Stability against breakup of a negative biexciton with hole mass 10 and electron masses 5, 2 and 1

Five point charges move in continuous three-dimensional space, with H = Σ pᵢ²/2mᵢ + Σᵢ<ⱼ qᵢqⱼ/rᵢⱼ and ħ = 1. Particles 1 to 5 have charges +1, +1, −1, −1, −1 and masses 10, 10, 5, 2, 1. E is the bottom of the spectrum, at zero total momentum, with identical particles symmetric in space. Labels such as 13 name groups of particles. Is there a bound state, and by how much?

All bounds are rounded outwards (lower ones down, upper ones up). Percentages come from the printed numbers and, except the first trial function's, are rounded down.

By the HVZ theorem the continuum starts at the lowest breakup into two fragments. A trial energy proves binding only against lower bounds on those. A fragment with no attraction counts as 0, and a pair with attraction −g/r and ν = 1/mᵢ + 1/mⱼ has −g²/(2ν). Triples are bounded below by a verified local energy (Barta) or by their pairs, and quadruples by a splitting into triples. Upper bounds come from Gaussians or from their own breakups. Rounded outwards:
13, 23: g = 1, ν = 0.3, energy [−1.66667, −1.66666]
14, 24: g = 1, ν = 0.6, energy [−0.83334, −0.83333]
15, 25: g = 1, ν = 1.1, energy [−0.45455, −0.45454]
123: [−1.77240, −1.76343], at least 5.8% below its pair 13
124: [−0.90493, −0.90155], at least 8.1% below its pair 14
125: [−0.50327, −0.50179], at least 10% below its pair 15
134, 234: [−1.66962, −1.66666], not shown to be below its pair 13
135, 235: [−1.66924, −1.66666], not shown to be below its pair 13
145, 245: [−0.83481, −0.83333], not shown to be below its pair 14
1234: [−2.96351, −2.61093]
1235: [−2.49768, −2.22467]
1245: [−1.61645, −1.37152]
1345, 2345: [−1.66908, −1.66666]

The breakups, up to symmetry, are:
fragments | their charges | energy
1234 + 5 | 0, −1 | [−2.96351, −2.61093]
145 + 23 | −1, 0 | [−2.50148, −2.49999]
135 + 24 | −1, 0 | [−2.50258, −2.49999]
1235 + 4 | 0, −1 | [−2.49768, −2.22467]
134 + 25 | −1, 0 | [−2.12417, −2.12120]
123 + 45 | +1, −2 | [−1.77240, −1.76343]
1345 + 2 | −2, +1 | [−1.66908, −1.66666]
1245 + 3 | 0, −1 | [−1.61645, −1.37152]
124 + 35 | +1, −2 | [−0.90493, −0.90155]
125 + 34 | +1, −2 | [−0.50327, −0.50179]
345 + 12 | −3, +2 | 0
The lowest is 1234 + 5.

A first trial function is exp(−Σ aᵢⱼrᵢⱼ²), with a₁₃ = a₂₃ = 1.4, a₁₄ = a₂₄ = 0.33, a₁₅ = a₂₅ = 0.0016 and the rest zero. Its kinetic energy is (3/2)Σaν ≈ (3/2)(2 × 1.4 × 0.3 + 2 × 0.33 × 0.6 + 2 × 0.0016 × 1.1) ≈ 1.859. Each ⟨1/r⟩ is √(8/(πΩ)), where Ω is the pair's resistance in a network of conductances aᵢⱼ: Ω₁₂ = 1.155, Ω₁₃ = Ω₂₃ = 0.6459, Ω₁₄ = Ω₂₄ = 1.804, Ω₁₅ = Ω₂₅ = 312.8, Ω₃₄ = 1.872, Ω₃₅ = 312.9, Ω₄₅ = 314.0. The potential energy is 1.485 − 2 × 1.986 − 2 × 1.188 − 2 × 0.09023 + 1.166 + 0.09021 + 0.09005 ≈ −3.697. The total, about −1.838, is 38% short of −2.96351.

Sums of such Gaussians, symmetrized and with every aᵢⱼ locally optimized as a random search adds terms, under a growing cap on their widths, give in ball arithmetic the upper bounds U. Margins are relative, and rounded down.
Gaussians | U | margin below −2.96351 | below −2.61093 (no proof) | seconds
1 | −2.143 | −27.7% | −18.0% | 0.09
4 | −2.484 | −16.2% | −4.87% | 0.4
12 | −2.585 | −12.8% | −0.994% | 1.2
35 | −2.60791 | −12.0% | −0.116% | 2.4
100 | −2.61082 | −12.0% | −0.00422% | 6.5
300 | −2.61109 | −11.9% | 0.00612% | 37

The best U is 1.6×10⁻⁴ below the fragments' own upper bound, but two upper bounds prove nothing. Binding stays unproved until 1234 + 5 can be shown to lie above −2.61109. A separate splitting of H into triples gives E ≥ −3.5965, so the binding energy is at most 0.986.

In the last trial state (⟨1/r⟩ is rounded so as to raise the energy, and ⟨r⟩ is uncertified):
pairs | qᵢqⱼ | ⟨1/r⟩ | ⟨r⟩ | ⟨r⟩ of the pair alone
12 | +1 | 1.2525 | 1.02 | –
13, 23 | −1 | 2.3804 | 0.718 | 0.450
14, 24 | −1 | 1.3841 | 1.07 | 0.900
15, 25 | −1 | 0.0063097 | 202 | 1.65
34 | +1 | 1.0544 | 1.25 | –
35 | +1 | 0.0063098 | 202 | –
45 | +1 | 0.0063097 | 202 | –